Gap of a valence-bond solid of spins 2, 3/2 and 5/2

An infinite chain repeats the sites A, B, C, of spins 2, 3/2, 5/2. H = Σhᵢ has P(7/2) on AB, 3P(3) + P(4) on BC and 2P(5/2) + P(7/2) + 3P(9/2) on CA, where P(J) projects two neighbours on total spin J. Bound the bulk gap Δ.

All bounds are rounded outwards (lower ones down, upper ones up). The percentage width comes from the printed bounds, as does the percentage after “at least”, which is rounded down.

The ground state Ω has n = 1, 2, 3 spin-½ singlets on AB, BC, CA, which caps J at 5/2, 2, 3/2, and is unique by the AKLT argument. With x = Sᵢ·Sᵢ₊₁:
AB: J = 1/2, 3/2, 5/2, 7/2 has x = −9/2, −3, −1/2, 3, so h = (2x + 9)(x + 3)(2x + 1)/630
BC: J = 1, 2, 3, 4 has x = −21/4, −13/4, −1/4, 15/4, so h = −(4x + 21)(4x + 13)(116x − 475)/40320
CA: J = 1/2, 3/2, 5/2, 7/2, 9/2 has x = −7, −11/2, −3, 1/2, 5, so h = (x + 7)(2x + 11)(290x² − 1579x + 1725)/90720

Upper bounds. The single mode ΣuᵢSᵢᶻΩ is orthogonal to Ω. Sᵢᶻ raises a bond's total spin J by at most 1, so the bond costs K|uᵢ − uᵢ₊₁|², with K the product of the top J's probability, the mean squared matrix element and the first penalty. Correlations are ⟨SᵢᶻSⱼᶻ⟩ = (Sᵢ+1)(Sⱼ+1)/3 times −n/(n+2) for each bond between.
bond | J: probability | squared element | K | −n/(n+2)
AB | 1/2: 1/4, 3/2: 2/5, 5/2: 7/20 | 5/2 → 7/2: 8/21 | 2/15 | −1/3
BC | 1: 9/16, 2: 7/16 | 2 → 3: 32/45 | 14/15 | −1/2
CA | 1/2: 8/15, 3/2: 7/15 | 3/2 → 5/2: 6/5 | 28/25 | −3/5
For uᵢ = (−1)ⁱ a cell has energy 656/75 and squared norm 200/9, so Δ ≤ 246/625. Multiplying uᵢ by 2, 2, −1 on A, B, C changes these to 314/75 and 173/12, so Δ ≤ 0.291. Optimizing a plane wave that alters Ω's matrix-product tensors on 1, 2, 3 sites (17, 72, 372 parameters, 0.5 s) gives Δ ≤ 0.289, 0.245, 0.236 at a phase per cell of π. On 2 sites, waves with Sᶻ = 0, 1, 2 give 0.245, 0.245, 0.653.

On three sites the penalized spins of the two bonds overlap by 6j symbols. The lowest sectors of h₁ + h₂ with several states in which both bonds can be penalized:
sites | total spin | bond spins | overlaps | least nonzero level
ABC | 1 | 7/2 × 3 | [[1/√105]] | 35E² − 140E + 104 = 0, E = (70 − 6√35)/35
ABC | 2 | 7/2 × 3,4 | [[3√42/70,√10/70]] | 1225E³ − 6125E² + 8289E − 3384 = 0, E = 0.8748
ABC | 3 | 7/2 × 3,4 | [[3√35/35,1/7]] | 245E³ − 1225E² + 1521E − 531 = 0, E = 0.6217
ABC | 4 | 7/2 × 3,4 | [[√231/21,√5/7]] | 49E³ − 245E² + 261E − 55 = 0, E = 0.2804
BCA | 1 | 3 × 5/2 | [[√3/5]] | 25E² − 125E + 132 = 0, E = (25 − √97)/10
BCA | 2 | 3,4 × 5/2,7/2 | [[13√14/70,3√42/70], [3√30/70,√10/70]] | 6125E⁴ − 42875E³ + 84275E² − 61620E + 14112 = 0, E = 0.4299
BCA | 3 | 3,4 × 5/2,7/2,9/2 | [[11√42/140,13√105/210,√210/84], [3√30/28,5√3/42,√6/84]] | 0.8771
BCA | 4 | 3,4 × 5/2,7/2,9/2 | [[−√210/28,19√21/126,√330/36], [5√22/28,√55/14,1/√56]] | 1764E³ − 17640E² + 54563E − 52593 = 0, E = 1.984
CAB | 1 | 5/2 × 7/2 | [[1/√35]] | 35E² − 105E + 68 = 0, E = 0.9458
CAB | 2 | 5/2,7/2 × 7/2 | [[9√3/35], [4/35]] | 1225E³ − 4900E² + 5623E − 1932 = 0, E = 0.6641
CAB | 3 | 5/2,7/2,9/2 × 7/2 | [[9√30/70], [4√3/21], [√6/42]] | 1470E⁴ − 10290E³ + 23357E² − 18313E + 3456 = 0, E = 0.2725
CAB | 4 | 5/2,7/2,9/2 × 7/2 | [[√110/14], [4√11/21], [√70/42]] | 882E³ − 6174E² + 13547E − 8959 = 0, E = 1.228
Over all sectors, listed or not, the nonzero levels are at least 0.2803 on ABC; 0.4298 on BCA; 0.2724 on CAB. As H² ≥ Σ(hᵢ + hᵢ₊₁)² − Σhᵢ², and h² is at most its largest weight times h, H² ≥ γH holds with γ, set by CA, equal to 0.4298 + 0.2724 − 3, which is not positive.

Lower bounds. Let εₘ be the least nonzero level of m consecutive terms with open ends. Terms more than 1 apart commute, so their products are ≥ 0, and ‖h‖ ≤ 3. Squaring the block and adding its translates, as Knabe did, then gives Δ ≥ (mεₘ − 3)/(m − 1), which no length below makes positive. More flexibly, a semidefinite program makes Σᵢⱼhᵢhⱼ/(m − |i − j|) − γΣhᵢ/m + Y⊗1 − 1⊗Y ≥ 0 on the block, where Y acts on the excited states of m − 1 terms, within each total spin. Over all translates Y cancels and only distant products are missing, so H² ≥ γH and Δ ≥ γ.
m | largest matrix | εₘ ≥ | its total spin and sites | unknowns in Y | γ | seconds
2 | 4 | 0.2724 | 3, CAB | 6 | fails (≈ −0.91) | 0.03
3 | 17 | 0.2625 | 3/2, CABC | 87 | 0.0392 | 0.2
4 | 72 | 0.2687 | 7/2, ABCAB | 1456 | 0.209 | 2
5 | 262 | 0.2697 | 2, CABCAB | – | not run | 0.6

What mattered at m = 4. Each version of that inequality is limited by a worst block state (uncertified), whose products at distance 0, 1, … add up to about the best γ, in units of its energy. With Y = 0 it has 20, 24, 34, 22% of its energy on successive terms, whereas Y forces equal shares, on average over where the block starts.
version | % of its energy in the leading parts of h | products by distance | γ
Y = 0 | AB(7/2): 42, CA(5/2): 30, BC(3): 20, CA(7/2): 4, the rest: 4 | 1.704, −2.048, 0.243, 0.007 | none
no products beyond distance 1 | AB(7/2): 37, CA(5/2): 29, BC(3): 23, CA(7/2): 6, the rest: 5 | 1.746, −1.922 | none
full | AB(7/2): 50, CA(5/2): 27, BC(3): 18, CA(7/2): 3, the rest: 2 | 1.622, −1.597, 0.174, 0.010 | 0.209

So 0.209 ≤ Δ ≤ 0.236, a width of 11% of the upper bound. The bound from the best explicit u above is too high by at least 23%.